The lowest band of a two-dimensional electron in a reversing magnetic field

H = −∂²/∂x² + (−i∂/∂y − A(x))² + V(x) acts in the continuum plane. The field B = A′ is −1 for x < 0, 0 for 0 < x < 1, 1 for 1 < x < 2 and 1 for x > 2, and A(0) = 0. V is −0.5 for 1 < x < 2, and otherwise 0. Enclose E, the bottom of the spectrum.

Bounds are rounded outwards (lower ones down, upper ones up), and the least values of G and the parabolas' minima are rounded down. Gaps come from the printed numbers.

Here A = −x, 0, x − 1 and x − 1 in turn. For ψ = e^(iky)f(x), the potential for f is (A − k)² + V, with lowest level E(k). The commutator of the two velocities gives H ≥ B + V ≥ −1. Dropping the field altogether gives −0.054.

From above, take f = 6 + x − x² on −2 < x < 3, and 0 elsewhere.
x | ∫f² | ∫f′² | ∫Af² | ∫A²f²
−2 to 0 | 496/15 | 62/3 | 292/15 | 1808/105
0 to 1 | 1141/30 | 1/3 | 0 | 0
1 to 2 | 811/30 | 13/3 | 709/60 | 764/105
2 to 3 | 181/30 | 49/3 | 153/20 | 348/35
The best k is ⟨A⟩ ≈ 0.3738, with energy 0.4000 + 0.3306 − 0.1397 − 0.1298 (the last from V), so E ≤ 0.462.

At k = 0.4, for any continuous F, expanding ∫(f′ + Ff)² ≥ 0 bounds E(k) by the least of G = F′ − F² + (A − 0.4)² + V.
x | F | G | least
below −1 | −0.1 + 0.8x | 0.95 + 0.96x + 0.36x² | 0.310
−1 to −0.75 | −0.18 + 0.72x | 0.8476 + 1.0592x + 0.4816x² | 0.270
−0.75 to −0.5 | −0.21 + 0.68x | 0.7959 + 1.0856x + 0.5376x² | 0.284
−0.5 to −0.25 | −0.25 + 0.6x | 0.6975 + 1.1x + 0.64x² | 0.307
−0.25 to 0 | −0.29 + 0.44x | 0.5159 + 1.0552x + 0.8064x² | 0.302
0 to 0.25 | −0.29 + 0.2x | 0.2759 + 0.116x − 0.04x² | 0.275
0.25 to 0.5 | −0.29 + 0.2x | 0.2759 + 0.116x − 0.04x² | 0.302
0.5 to 0.75 | −0.27 + 0.16x | 0.2471 + 0.0864x − 0.0256x² | 0.283
0.75 to 1 | −0.27 + 0.16x | 0.2471 + 0.0864x − 0.0256x² | 0.297
1 to 1.25 | −0.87 + 0.76x | 1.4631 − 1.4776x + 0.4224x² | 0.276
1.25 to 1.5 | −1.02 + 0.88x | 1.2996 − 1.0048x + 0.2256x² | 0.300
1.5 to 1.75 | −1.14 + 0.96x | 1.1204 − 0.6112x + 0.0784x² | 0.290
1.75 to 2 | −1.35 + 1.08x | 0.7175 + 0.116x − 0.1664x² | 0.283
2 to 2.25 | −0.39 + 0.6x | 2.4079 − 2.332x + 0.64x² | 0.303
2.25 to 2.5 | −0.12 + 0.48x | 2.4256 − 2.6848x + 0.7696x² | 0.280
above 2.5 | −1.42 + x | 0.9436 + 0.04x | 1.043
So E(0.4) ≥ 0.270, against an uncertified estimate of 0.350.

Outside −2.5 ≤ k ≤ 3.5, |A − k| ≥ 2.5 for 0 ≤ x ≤ 2. Any zero of A − k then has 2.5 magnetic lengths of uniform field on each side. Cut out with Neumann ends, that oscillator starts above 0.98|B|, and the potential is higher everywhere else, so E(k) ≥ 0.98. In between, E(k) − k² is a minimum of functions linear in k, so it's concave and lies above its chords. Fine step potentials bound E(k) at each node:
k | E(k) ≥ | parabola below E back to the last node (rounded) | its minimum
−2.5 | 7.577 | – | –
−0.3 | 0.708 | k² − 0.3223k + 0.5213 | 0.708 at −0.3
0.3 | 0.355 | k² − 0.5883k + 0.4415 | 0.354 at 0.29
0.39 | 0.350 | k² − 0.7456k + 0.4887 | 0.349 at 0.373
0.5 | 0.358 | k² − 0.8173k + 0.5166 | 0.349 at 0.41
1 | 0.555 | k² − 1.1060k + 0.6610 | 0.355 at 0.55
2.2 | 0.973 | k² − 2.8517k + 2.4067 | 0.373 at 1.43
3.5 | 0.999 | k² − 5.6800k + 8.6290 | 0.563 at 2.84
The weakest stretch, 0.39 to 0.5, gives E ≥ 0.349.

Finite elements at k = 0.386 give E ≤ 0.350260. Adding nodes where the bound is weakest, with each E(k) bounded to five places:
nodes | weakest k | lower | gap/max abs(B) | seconds
2 | 1.05 | −5.1 | 5.5 | 0.9
4 | 0.25 | −0.01 | 0.36 | 1
7 | 0.39 | 0.3470 | 0.0033 | 2
10 | 0.38 | 0.350196 | 6.4e-5 | 3
With 10 nodes, the parabolas stay above the unrounded upper bound outside [0.37, 0.41], so any minimizing k lies there.

At k = 0.386, ⟨x⟩ ≈ 0.73, ⟨(A − k)²⟩ ≈ 0.214 and E″ ≈ 1.4, and the regions hold 0.2274, 0.3566, 0.3364 and 0.0796 of the state (uncertified). The band dips at least 0.649 below the bulk Landau level 1.